A correlation in the hard-core lattice gas on the kagome lattice

The infinite kagome lattice has sites A, B and C in each cell (x,y). The bonds are A–B, A–B(−1,0), A–C, A–C(0,−1), B–C, B–C(1,−1) and their translates, where a bare letter means cell 0. Each site holds n = 0 or 1 particles. The Boltzmann weight has a factor (1 − nᵢnⱼ) for each bond and (1/2)^nᵢ for each site. Bound ⟨nᵢnⱼ⟩ on sites B and C(0,−1), averaged over the lattice's symmetries, in any periodic Gibbs state.

Bounds are rounded outwards (lower ones down, upper ones up), and the gaps between them come from the printed numbers.

Averaging over lattice symmetries keeps a state Gibbs. In a Gibbs state any finite set of free sites has Boltzmann probabilities given its boundary (the Dobrushin–Lanford–Ruelle equations), but the boundary's distribution is unknown. So any quantity's average lies between its least and greatest conditional mean, and terms that average to zero by symmetry may be added to it first. The tables give these conditional means, with one boundary state for each distinct row of means, and in each ⟨X⟩ is the wanted average. Boundary states that break an exclusion, or leave the free sites no allowed state, cannot occur and are left out.

Let site 0 = A be free, with the boundary 1 = B, 2 = B(−1,0), 3 = C, 4 = C(0,−1). Take X = (n₁n₄ + n₂n₃)/2, Y = n₀ and V = (n₁ + n₂ + n₃ + n₄)/4. By symmetry ⟨Y⟩ = ⟨V⟩.
boundary | odds 0:1 | X | Y | V | X + (3/5)(Y − V)
0000 | 2:1 | 0 | 1/3 | 0 | 1/5
0001 | 1:0 | 0 | 0 | 1/4 | −0.150
0011 | 1:0 | 0 | 0 | 1/2 | −0.300
0110 | 1:0 | 1/2 | 0 | 1/2 | 1/5
X is least at 0000, 0001 and 0011, so ⟨X⟩ ≥ 0. X + (3/5)(Y − V) is greatest at 0000 and 0110, so ⟨X⟩ ≤ 1/5.

Let sites 0 = B(−1,0) and 1 = A be free, with the boundary 2 = A(−1,0), 3 = C(−1,0), 4 = C(0,−1), 5 = B, 6 = C. Take X = (n₀n₆ + n₁n₃)/2, Y = (n₀ + n₁)/2, V = (n₃ + n₆)/2 and W = n₄. By symmetry ⟨Y⟩ = ⟨V⟩ and ⟨Y⟩ = ⟨W⟩.
boundary | odds 00:01:10 | X | Y | V | W | X + (5/17)(Y − V) − (1/17)(Y − W)
00000 | 2:1:1 | 0 | 1/4 | 0 | 0 | 1/17
00001 | 2:0:1 | 1/6 | 1/6 | 1/2 | 0 | 1/17
00010 | 2:0:1 | 0 | 1/6 | 0 | 0 | 0.039
00100 | 1:0:0 | 0 | 0 | 0 | 1 | 1/17
00101 | 1:0:0 | 0 | 0 | 1/2 | 1 | −0.088
01001 | 1:0:0 | 0 | 0 | 1 | 0 | −0.294
01010 | 1:0:0 | 0 | 0 | 1/2 | 0 | −0.147
01101 | 1:0:0 | 0 | 0 | 1 | 1 | −0.235
10010 | 1:0:0 | 0 | 0 | 0 | 0 | 0
X is least at 00000, 00010 and six other rows, so ⟨X⟩ ≥ 0. X + (5/17)(Y − V) − (1/17)(Y − W) is greatest at 00000, 00001 and 00100, so ⟨X⟩ ≤ 1/17.

Let sites 0 = C(0,−1), 1 = B(−1,0) and 2 = A be free, with the boundary 3 = A(0,−1), 4 = B(0,−1), 5 = A(−1,0), 6 = C(−1,0), 7 = B, 8 = C. Take X = (n₀n₅ + n₀n₇ + n₁n₃ + n₁n₈ + n₂n₄ + n₂n₆)/6, Y = (n₀ + n₁ + n₂)/3 and V = (n₃ + n₄ + n₅ + n₆ + n₇ + n₈)/6. By symmetry ⟨Y⟩ = ⟨V⟩.
boundary | odds 000:001:010:100 | X | Y | V | X + (5/19)(Y − V)
000000 | 2:1:1:1 | 0 | 1/5 | 0 | 1/19
000001 | 2:0:1:1 | 1/24 | 1/6 | 1/6 | 0.042
000101 | 2:0:0:1 | 0 | 1/9 | 1/3 | −0.058
000110 | 2:0:0:1 | 1/18 | 1/9 | 1/3 | −0.003
001010 | 2:0:0:1 | 1/9 | 1/9 | 1/3 | 1/19
010101 | 1:0:0:0 | 0 | 0 | 1/2 | −0.132
X is least at 000000, 000101 and 010101, so ⟨X⟩ ≥ 0. X + (5/19)(Y − V) is greatest at 000000 and 001010, so ⟨X⟩ ≤ 1/19.

Using every such identity gives a linear program for the boundary states' probabilities. Each row below adds one set of free sites, which replaces any that it contains. Gaps are relative to |⟨nᵢnⱼ⟩|, which is 0.0309 at the last row's midpoint.
region added | unknowns | ⟨nᵢnⱼ⟩ ≥ | ⟨nᵢnⱼ⟩ ≤ | gap | time
each single site | 4 | 0.000 | 0.200 | 647% | <0.01 s
B(−1,0), A | 12 | 0.000 | 0.053 | 172% | <0.01 s
B(−1,0), C(−1,0), A | 21 | 0.025 | 0.043 | 58% | 0.01 s
C(0,−1), B(−1,0), A | 28 | 0.026 | 0.038 | 39% | 0.02 s
B(0,−1), C(0,−1), A(1,−1), A | 43 | 0.0283 | 0.0374 | 29% | 0.03 s
B(0,−1), C(0,−1), A(1,−1), A, B | 53 | 0.0283 | 0.0374 | 29% | 0.03 s
B(0,−1), C(0,−1), A(1,−1), C(1,−1), A, B | 20 | 0.0283 | 0.0374 | 29% | 0.02 s
A, B, C, A(1,0), C(1,0), A(0,1), B(0,1) | 52 | 0.0291 | 0.0315 | 7.8% | 0.04 s
A, B, C, A(1,0), C(1,0), B(−1,1), A(0,1), B(0,1) | 78 | 0.0291 | 0.0312 | 6.8% | 0.08 s
C(0,−1), B(−1,0), A, B, C, A(1,0), C(1,0), A(0,1), B(0,1) | 234 | 0.03078 | 0.03111 | 1.1% | 0.6 s

In row 9, the range is [0.0000, 0.0577] from one region and its own symmetries alone, [0.0281, 0.0326] with identities between single sites and [0.0291, 0.0314] with those between pairs. With the weight (1/2)^(nᵢ) changed to w^(nᵢ), row 9 gives [0.0120, 0.0124] at w = 1/5, [0.0205, 0.0215] at w = 1/3, [0.0360, 0.0392] at w = 2/3 and [0.0405, 0.0448] at w = 4/5.